The magnetization curve of the spin-(2, ½) Heisenberg dimerized J₁–J₂ chain

Each cell n ∈ ℤ has spins aₙ and bₙ of lengths 2 and ½ (ħ = 1), and

H = H₀ − h Sᶻ_total, with H₀ = Σₙ [aₙ·bₙ + 0.5 bₙ·aₙ₊₁ + 1.5 (aₙ·aₙ₊₁ + bₙ·bₙ₊₁)].

Bound M, the ground state's Sᶻ per cell, for h ≥ 0.

Bounds on energies, M and h are rounded outwards (lower ones down, upper ones up). Widths come from the printed bounds.

Let e(h) be the ground-state energy per cell. At h = 8, the translates of

K = 0.7 a₁·b₁ + 0.3 a₂·b₂ + 0.5 b₁·a₂ + 1.5 a₁·a₂ + 1.5 b₁·b₂ − 4 aᶻ₁ − 4 aᶻ₂ − 4 bᶻ₁ − 4 bᶻ₂

add up to H. The lowest sectors of K begin at −13.030 for total Sᶻ = 1 (16 states), −14.861 for 2 (12), −15.4223 for 3 (8) and −14.518 for 4 (4). So e(8) ≥ −15.423.

Below, L ≤ e comes in the same way from clusters of up to seven spins, with optimized weights. These are separate certificates, which are not printed, and L(8) = −14.721 improves on the bound from K. A matrix-product state with ⟨H₀⟩ ≤ ε and magnetization m (both rounded safely) gives e ≤ U = ε − hm, rounded up. Reversing all spins shows that M ≥ 0 for h > 0. A ground state at h is a trial state at h′, so (h′ − h)M ≤ U(h) − L(h′), and the best h′ on each side gives the last column. A cluster certificate proves M = 2.5 for h > 12.787.

h | ε | m | U | L | proved M
0 | −8.2199 | 0 | −8.2199 | −8.572 | within ±0.33
1 | −8.1344 | 0.1598 | −8.2942 | −8.653 | 0 to 0.51
2 | −7.8329 | 0.3597 | −8.5523 | −8.875 | 0 to 0.71
3 | −7.2916 | 0.5757 | −9.0187 | −9.305 | 0.18 to 0.93
4 | −6.5025 | 0.8011 | −9.7069 | −9.962 | 0.41 to 1.14
5 | −5.5231 | 1.0191 | −10.6186 | −10.863 | 0.65 to 1.32
6 | −4.4418 | 1.216 | −11.7378 | −11.967 | 0.88 to 1.50
7 | −3.2583 | 1.3982 | −13.0457 | −13.239 | 1.09 to 1.67
8 | −1.9385 | 1.5742 | −14.5321 | −14.721 | 1.29 to 1.82
9 | −0.4582 | 1.7484 | −16.1938 | −16.372 | 1.47 to 1.97
10 | 1.1996 | 1.9229 | −18.0294 | −18.158 | 1.65 to 2.13
11 | 3.0563 | 2.0997 | −20.0404 | −20.155 | 1.88 to 2.29
12 | 5.1543 | 2.282 | −22.2297 | −22.322 | 2.07 to 2.40
13 | 7.875 | 2.5 | −24.625 | −24.625 | 2.5

The trial magnetization rises at every step of this grid until it saturates.

At h = 6, the rows 4 and 8 give (−9.962 + 11.7378)/2 ≤ M ≤ (−11.7378 + 14.721)/2. That interval depends on the cluster (a run of sites in the order a₁, b₁, a₂, …) as follows. The row a₁…b₂ beats the −15.423 of K on the same cluster, because K has simple weights in place of the optimal ones.

best of up to three clusters of each length, by the sum of both L | L(4) | L(8) | M(6) | width, as a part of saturation | time
a₁…b₂ | −11.009 | −15.422 | 0.36 to 1.85 | 60% | 0.06 s
a₁…a₃ | −10.169 | −14.905 | 0.78 to 1.59 | 32% | 0.2 s
a₁…b₃ | −10.12 | −14.902 | 0.80 to 1.59 | 32% | 0.7 s
first table (up to 7 spins) | −9.962 | −14.721 | 0.88 to 1.50 | 25% | 4 s

The rounded table can't prove an exactly flat plateau, but it limits how wide one can be. A state of magnetization M has ⟨H₀⟩ ≥ L + hM for every row of the first table. To be a ground state it must lie at or below every trial energy, which is possible only between the fields listed here for chosen values of M.

M | ⟨H₀⟩ ≥ | lowest h | highest h
1/2 | −7.805 | (−7.805 + 8.1344)/(0.5 − 0.1598) ≥ 0.96 | (−6.5025 + 7.805)/(0.8011 − 0.5) ≤ 4.33
3/2 | −2.721 | (−2.721 + 4.4418)/(1.5 − 1.216) ≥ 6.05 | (−0.4582 + 2.721)/(1.7484 − 1.5) ≤ 9.11